Certified correlations of the spin-1 Heisenberg bond-alternating chain with three-site exchange

Each cell n ∈ ℤ has spins aₙ and bₙ of length 1 (ħ = 1), and

H = Σₙ [aₙ·bₙ + 2 bₙ·aₙ₊₁ − 0.25 ({aₙ·bₙ, bₙ·aₙ₊₁} + {bₙ·aₙ₊₁, aₙ₊₁·bₙ₊₁})],

where braces are an anticommutator. Bound the mean of O = bₙ·aₙ₊₁, averaged over n, in every ground state, and then other correlations.

Bounds are rounded outwards (lower ones down, upper ones up). Widths come from the printed bounds.

The spectrum of O runs from −2 to 1. A matrix-product state of bond dimension χ = 48 has energy at most U = −5.9867 per cell. A ground state of H is a trial state for H + tΣₙO, so if that operator's energy is at least L(t), then t⟨O⟩ ≥ L(t) − U.

For t = 2, that operator is the sum of the translates of

K = 0.55 a₁·b₁ + 0.45 a₂·b₂ + 2.8 b₁·a₂ + 1.2 b₂·a₃ − 0.1 {a₁·b₁, b₁·a₂} − 0.15 {a₂·b₂, b₂·a₃} − 0.25 {b₁·a₂, a₂·b₂}.

The lowest sectors of K begin at −8.620 for total spin 0, −9.362 for 1 and −7.711 for 2. So ⟨O⟩ ≥ (−9.362 + 5.9867)/2 ≥ −1.688.

For t = −2, take

K = 0.45 a₁·b₁ + 0.55 a₂·b₂ − 0.1 {a₁·b₁, b₁·a₂} − 0.15 {a₂·b₂, b₂·a₃} − 0.25 {b₁·a₂, a₂·b₂}.

The lowest sectors of K begin at −3.073 for total spin 0, −3.3081 for 1 and −2.487 for 2. So ⟨O⟩ ≤ (−3.309 + 5.9867)/(−2) ≤ −1.338.

Averaged over translations, any state's density matrix on the consecutive sites a₁, b₁, a₂, b₂, a₃, b₃, a₄ (written a₁…a₄) has equal marginals on its first and last five spins. Minimizing the energy over all such matrices, at round values of t picked with hindsight from the optimization below, gives:

t | L(t) | ⟨O⟩
−2 | −3.251 | ≤ −1.367
−1 | −4.602 | ≤ −1.384
−0.5 | −5.315 | ≤ −1.343
0.5 | −6.807 | ≥ −1.641
1 | −7.590 | ≥ −1.604
2 | −9.235 | ≥ −1.625

With t optimized for each side, and shown rounded, the interval closes as follows. Each row rests on separate certificates, which are not printed. Widths are fractions of the operator's spectral range.

best cluster tried of each length, by L(0) | L(0) | best t (lower, upper) | ⟨O⟩ | width | time
a₁…b₂ | −6.451 | 4.22, −2.48 | −1.834 to −1.256 | 19% | 0.09 s
a₁…a₃ | −6.137 | 1.8, −1.68 | −1.686 to −1.345 | 11% | 0.2 s
a₁…b₃ | −6.137 | 1.8, −1.68 | −1.686 to −1.345 | 11% | 0.3 s
a₁…a₄ | −6.049 | 1.09, −1.176 | −1.603 to −1.386 | 7.2% | 0.9 s

Without any U, a₁…a₄ allows −2 to 1; with U = −3.99999 (χ = 1), −2 to −0.611; with U = −5.785 (χ = 2), −1.723 to −1.267; with U = −5.888 (χ = 4), −1.672 to −1.320.

The same method bounds other means. The last two columns, from the density matrix that gives L(0) and from the trial state, are uncertified.

operator | spectral range | proved on a₁…a₄ | width | at L(0) | trial state
aₙ·bₙ | 3 | −1.427 to −1.172 | 8.5% | −1.316 | −1.321
bₙ·aₙ₊₁ | 3 | −1.603 to −1.386 | 7.2% | −1.492 | −1.459
{aₙ·bₙ, bₙ·aₙ₊₁} | 7 | 3.199 to 3.636 | 6.2% | 3.497 | 3.496
(aₙ·bₙ)² | 3 | 1.950 to 2.391 | 15% | 2.161 | 2.133
(bₙ·aₙ₊₁)² | 3 | 2.217 to 2.829 | 20% | 2.510 | 2.406
aₙ·aₙ₊₁ | 3 | 0.612 to 0.862 | 8.3% | 0.753 | 0.687
aₙ·bₙ₊₁ | 3 | −0.851 to −0.389 | 15% | −0.628 | −0.501
bₙ·aₙ₊₂ | 3 | −0.860 to −0.375 | 16% | −0.630 | −0.473
aₙ·aₙ₊₂ | 3 | 0.272 to 0.756 | 16% | 0.561 | 0.335

These averages over n have consequences. The spins aₙ and bₙ are entangled for at least some n, as −1.172 < −1, the limit for separable states. The spins bₙ and aₙ₊₁ are entangled for at least some n, as −1.386 < −1.